Onsager's bound for 7 ions in a round harmonic trap

7 classical point ions move in three dimensions, each of charge q = 1. A pair at distance r has the energy qq′/r, and the trap gives each particle ρ²/2, where ρ is its distance from the centre. Enclose the lowest energy E₀.

Bounds are rounded outwards (lower ones down, upper ones up). Gaps come from the printed bounds.

Onsager's idea is to smear each charge over a ball of radius a. By Newton's theorem that can only lower the repulsions, and it adds the self-energy 3q²/(5a). The result is a charged fluid, whose energy is convex in its density, so it can't lie below the fluid's equilibrium.

The fluid. A layer that encloses the charge y balances at ρ³ = y, and adds (3/2)(y²)^(1/3) per unit charge, whose integral is 0.9(y⁵)^(1/3). Here y runs from 0 to 7, so ρ runs from 0 to 1.9129 and the energy is 23.0536.

Smearing also raises a particle's trap energy by (3/10)qa². The two costs are least at a³ = q, when the ball has the fluid's density, and then total 0.9q²/a. So a = 1, and with the unrounded a each particle costs 0.9. Subtracting 6.3000 gives E₀ ≥ 16.753.

The best of 300 numerical descents gives 16.753 ≤ E₀ ≤ 17.025. Its particles lie at these ρ:
fluid | crystal | 2a | median distance to the nearest particle
0.00–1.91 | 7 at 1.25–1.28 | 2.00 | 1.51

Overlapping balls account for 11.6% of the gap (uncertified, from unrounded values): 15 pairs within 2.00, the closest at 1.51. The rest is the smeared crystal's energy above the fluid's. Relative to the correlation energy, 6.029, by which the crystal undercuts the 23.0536 of the fluid, the gap is 4.5%. Other shapes, each at its best size, do no better:
smearing | lower bound | gap
hollow spheres | 16.439 | 9.7%
Gaussian clouds | 16.539 | 8.1%

By the virial theorem the trap holds a third of E₀, so in any ground state its energy is between 5.584 and 5.675, and the root-mean-square ρ between 1.2631 and 1.2734.